Sharing out the kinetic energy in Be₃H₂¹³⁺ as a piece of the face-centred cubic lattice

Nuclei 1–5, of charges 1, 4, 4, 4, 1, are fixed at (0,0,0), (1,1,0), (1,2,1), (2,1,1) and (3,2,1), in units of 0.5/√2. An electron in ℝ³, at distances r₁, …, r₅ from them, has H = −½Δ − 1/r₁ − 4/r₂ − 4/r₃ − 4/r₄ − 1/r₅ in atomic units. How well do fragments of fewer than 5 nuclei bound its ground energy E from below?

Bounds are rounded outwards (lower ones down, upper ones up). Gaps, and the percentages of them closed, come from the printed bounds.

The point group is C₁, and no two sites are equivalent. The distances are
site | to 1 | to 2 | to 3 | to 4 | to 5
1 | 0 | 0.5 | 0.866 | 0.866 | 1.32
2 | 0.5 | 0 | 0.5 | 0.5 | 0.866
3 | 0.866 | 0.5 | 0 | 0.5 | 0.707
4 | 0.866 | 0.5 | 0.5 | 0 | 0.5
5 | 1.32 | 0.866 | 0.707 | 0.5 | 0

If H is an average of Hamiltonians with charges on fewer sites, E is at least the average of their ground energies, since H's ground state is a trial state for each of these fragments. Single atoms do best with charge 14 each and the weights 1/14, 2/7, 2/7, 2/7 and 1/14, which gives E ≥ −98. For more sites, a search with linear programs picks weights, and charges in steps of 1. Beyond pairs it skips some sets of sites, favouring the most spread out. Pairs are certified in spheroidal coordinates, larger fragments by Birman–Schwinger.

With nearest-neighbour pairs:
−½Δ − 7/r₁ − 7/r₂ (sites 0.5 apart) ≥ −41.49, weight 1/7
−½Δ − 7/r₂ − 7/r₃ (sites 0.5 apart) ≥ −41.49, weight 2/7
−½Δ − 7/r₂ − 7/r₄ (sites 0.5 apart) ≥ −41.49, weight 1/7
−½Δ − 7/r₃ − 7/r₄ (sites 0.5 apart) ≥ −41.49, weight 2/7
−½Δ − 7/r₄ − 7/r₅ (sites 0.5 apart) ≥ −41.49, weight 1/7
The charges add up: (1/7)(7) = 1 on {1}; (1/7)(7) + (2/7)(7) + (1/7)(7) = 4 on {2}; (2/7)(7) + (2/7)(7) = 4 on {3}; (1/7)(7) + (2/7)(7) + (1/7)(7) = 4 on {4}; (1/7)(7) = 1 on {5}. So E ≥ −(1/7)(41.49) − (2/7)(41.49) − (1/7)(41.49) − (2/7)(41.49) − (1/7)(41.49) ≥ −41.49.

With all pairs:
−½Δ − 7/r₁ − 7/r₄ (sites 0.866 apart) ≥ −33.15, weight 1/7
−½Δ − 7/r₂ − 7/r₃ (sites 0.5 apart) ≥ −41.49, weight 2/7
−½Δ − 7/r₂ − 7/r₄ (sites 0.5 apart) ≥ −41.49, weight 1/7
−½Δ − 7/r₂ − 7/r₅ (sites 0.866 apart) ≥ −33.15, weight 1/7
−½Δ − 7/r₃ − 7/r₄ (sites 0.5 apart) ≥ −41.49, weight 2/7
The charges add up: (1/7)(7) = 1 on {1}; (2/7)(7) + (1/7)(7) + (1/7)(7) = 4 on {2}; (2/7)(7) + (2/7)(7) = 4 on {3}; (1/7)(7) + (1/7)(7) + (2/7)(7) = 4 on {4}; (1/7)(7) = 1 on {5}. So E ≥ −(1/7)(33.15) − (2/7)(41.49) − (1/7)(41.49) − (1/7)(33.15) − (2/7)(41.49) ≥ −39.11.

With triples:
−½Δ − 1/r₁ − 6/r₃ − 6/r₄ (sites 0.866, 0.866, 0.5 apart) ≥ −34.00, weight 1/21
−½Δ − 2/r₁ − 6/r₃ − 6/r₄ ≥ −35.19, weight 1/21
−½Δ − 3/r₁ − 5/r₃ − 5/r₄ ≥ −28.45, weight 2/7
−½Δ − 6/r₂ − 6/r₃ − 3/r₅ (sites 0.5, 0.866, 0.707 apart) ≥ −36.83, weight 1/3
−½Δ − 7/r₂ − 7/r₄ (sites 0.5 apart) ≥ −41.49, weight 2/7
The charges add up: (1/21)(1) + (1/21)(2) + (2/7)(3) = 1 on {1}; (1/3)(6) + (2/7)(7) = 4 on {2}; (1/21)(6) + (1/21)(6) + (2/7)(5) + (1/3)(6) = 4 on {3}; (1/21)(6) + (1/21)(6) + (2/7)(5) + (2/7)(7) = 4 on {4}; (1/3)(3) = 1 on {5}. So E ≥ −(1/21)(34.00) − (1/21)(35.19) − (2/7)(28.45) − (1/3)(36.83) − (2/7)(41.49) ≥ −35.56.

With quadruples:
−½Δ − 1/r₁ − 4/r₂ − 4/r₃ − 5/r₄ (sites 0.5, 0.866, 0.866, 0.5, 0.5, 0.5 apart) ≥ −32.44, weight 4/5
−½Δ − 1/r₁ − 4/r₂ − 4/r₃ − 5/r₅ (sites 0.5, 0.866, 1.32, 0.5, 0.866, 0.707 apart) ≥ −26.50, weight 1/5
The charges add up: (4/5)(1) + (1/5)(1) = 1 on {1}; (4/5)(4) + (1/5)(4) = 4 on {2}; (4/5)(4) + (1/5)(4) = 4 on {3}; (4/5)(5) = 4 on {4}; (1/5)(5) = 1 on {5}. So E ≥ −(4/5)(32.44) − (1/5)(26.50) ≥ −31.26.

All 5 nuclei together, with 8 Sturmian shells each, give −30.51 ≤ E ≤ −30.36 in 1.2 s. Gaps are measured from −30.36.
fragments | site sets tried | lower | gap/(−E) | previous gap closed | added time
atoms | 5 | −98 | 223% | – | –
nearest-neighbour pairs | 5 | −41.49 | 37% | 84% | 90 ms
all pairs | 10 | −39.11 | 29% | 21% | 0.3 s
triples | 7 | −35.56 | 17% | 41% | 12 s
quadruples | 4 | −31.26 | 3.0% | 83% | 18 s

By weight, the chosen pairs are 0.605 apart, against 0.713 over all 10 pairs. Searching again without one pair takes −39.11 to −42.99 for {3,4}, −42.71 for {2,3}, −42.71 for {2,4}, −39.47 for {2,5} and −39.11 for {1,4}. The pair bound lets each fragment choose its own state, with these uncertified moments:
state | ⟨−½Δ⟩ | ⟨1/r⟩ at 1 | ⟨1/r⟩ at 2 | ⟨1/r⟩ at 3 | ⟨1/r⟩ at 4 | ⟨1/r⟩ at 5
{1,4}, charges 7, 7 | 22.5 | 3.98 | – | – | 3.98 | –
{2,3}, charges 7, 7 | 22.0 | – | 4.54 | 4.54 | – | –
{2,4}, charges 7, 7 | 22.0 | – | 4.54 | – | 4.54 | –
{2,5}, charges 7, 7 | 22.5 | – | 3.98 | – | – | 3.98
{3,4}, charges 7, 7 | 22.0 | – | – | 4.54 | 4.54 | –
all 5 | 10 | 1.43 | 3.19 | 3.09 | 3.21 | 1.55
On average they pay 22.1 of kinetic energy for 61.2 of attraction, where the real state pays 10 for 40.4.